Free energy of the spin-½ Heisenberg antiferromagnet on the hyperoctagon lattice at T = 4

The infinite hyperoctagon lattice has sites A, B, C and D in each cell (x,y,z). The bonds are A–B, A–C(1,0,0), A–D(0,0,−1), B–C, B–D, C–D(0,1,0) and their translates, where a bare letter means cell 0. Each site has Pauli matrices σ = (X, Y, Z), and H is the sum of σᵢ·σⱼ over bonds. Bound f = −T ln tr e^(−H/T) per site.

Bounds are rounded outwards (lower ones down, upper ones up). Gaps and their scale Δ come from the printed numbers, and Δ is rounded up.

Cover the lattice with copies of a tile of N sites. The product of their Gibbs states gives Nf ≤ −T ln tr e^(−H_tile/T) + ⟨cut bonds⟩ (Gibbs–Bogoliubov). For a lower bound, put bonds related by H's symmetries in one class, and divide each coupling in the tile by the share of its class that the tiles keep. H is then the mean of that tiling's symmetric images, and as f is concave in H, Nf is at least the scaled tile's free energy.

The tile 1 = A, 2 = B, 3 = C, 4 = D has these levels.
total spin 0: −3 (×2)
total spin 1: −5, 1 (×2)
total spin 2: 3
The trace is 3e^(5/4) + 2e^(3/4) + 6e^(−1/4) + 5e^(−3/4) ≈ 21.74, and the cut bonds average zero, so f ≤ −3.0791. Scaling 1–2, 2–3, 2–4 by 2 makes the trace 3e^(5/2) + 2e^(3/2) + 6e^(−1/2) + 5e^(−3/2) ≈ 50.266, so f ≥ −3.9174.

These are the bounds from the most compact tiles found, with times that leave out that search.
N | bonds kept | f ≥ | f ≤ | time
4 | 3 of 6 | −3.9174 | −3.0791 | 0.02 s
8 | 7 of 12 | −3.7728 | −3.1281 | 0.03 s
12 | 12 of 18 | −3.6649 | −3.1786 | 2 s

Now order the sites by z, then y, then x, then letter. Give each a shield, a few earlier sites, and let h be its bonds to earlier sites. By strong subadditivity, f is at least the mean over sites of ⟨h⟩ − T[S(site and shield) − S(shield)]. Each term alone is at least −T ln λmax(R), where R is e^(−h/T) traced over the site.
A has the earlier neighbour D(0,0,−1), and R = 2.227. Its shield then grows by C(0,−1,0), A(−1,0,0), C(1,−1,0), D(1,0,−1), D(1,1,−1).
B has the earlier neighbour A, and R = 2.227. Its shield then grows by C(0,−1,0), A(−1,0,0), D(0,1,−1), D(−1,0,0), D(−1,1,−1).
C has the earlier neighbours B, A(−1,0,0), and R has eigenvalues 2.000, 2.621 (×3). Its shield then grows by D(0,1,−1), D(−1,1,−1), C(−1,0,0), D(0,2,−1).
D has the earlier neighbours B, C(0,−1,0), and R has eigenvalues 2.000, 2.621 (×3). Its shield then grows by D(−1,0,0), D(−1,−1,0), C(1,−1,0), D(0,−1,0).
So −ln(2.227 × 2.227 × 2.621 × 2.621) gives f ≥ −3.53. The Markov entropy decomposition instead minimizes that mean over density matrices that agree wherever their images under H's symmetries overlap, with shields grown to k sites. Its gap to the best tiling's f ≤ −3.1786 is given relative to Δ = 0.632, the most that the best lower bound lets f lie below −T ln 2.
k | unknown averages | f ≥ | gap/Δ | time
1 | 2 | −3.5231 | 55% | 0.2 s
2 | 4 | −3.4184 | 38% | 0.1 s
3 | 24 | −3.4054 | 36% | 0.3 s
4 | 92 | −3.4051 | 36% | 1 s
5 | 374 | −3.4047 | 36% | 6 s
6 | 1412 | −3.4044 | 36% | 40 s

These are some uncertified averages in the density matrices that attain those bounds, with a dash where none of them holds the sites.
average | k = 1 | k = 2 | k = 6
⟨XX⟩ on A, B | −0.339 | −0.300 | −0.288
⟨ZZ⟩ on A, C(0,−1,0) | – | −0.065 | −0.015
⟨ZZ⟩ on D(0,0,−1), C(0,−1,0) | – | 0.134 | 0.005
⟨ZZ⟩ on B, C(0,−1,0) | 0.333 | 0.119 | 0.059

For comparison, the high-temperature series −T ln 2 − (9/4)T⁻¹ − (3/2)T⁻² + (27/8)T⁻³ is no bound. It is set beside the bounds on f here.
T | k = 4 ≥ | tiles ≤ | series
16 | −11.237 | −11.187 | −11.236
8 | −5.848 | −5.744 | −5.843
4 | −3.406 | −3.178 | −3.376
2 | −2.641 | −2.140 | −2.464
1 | −2.648 | −1.833 | −1.068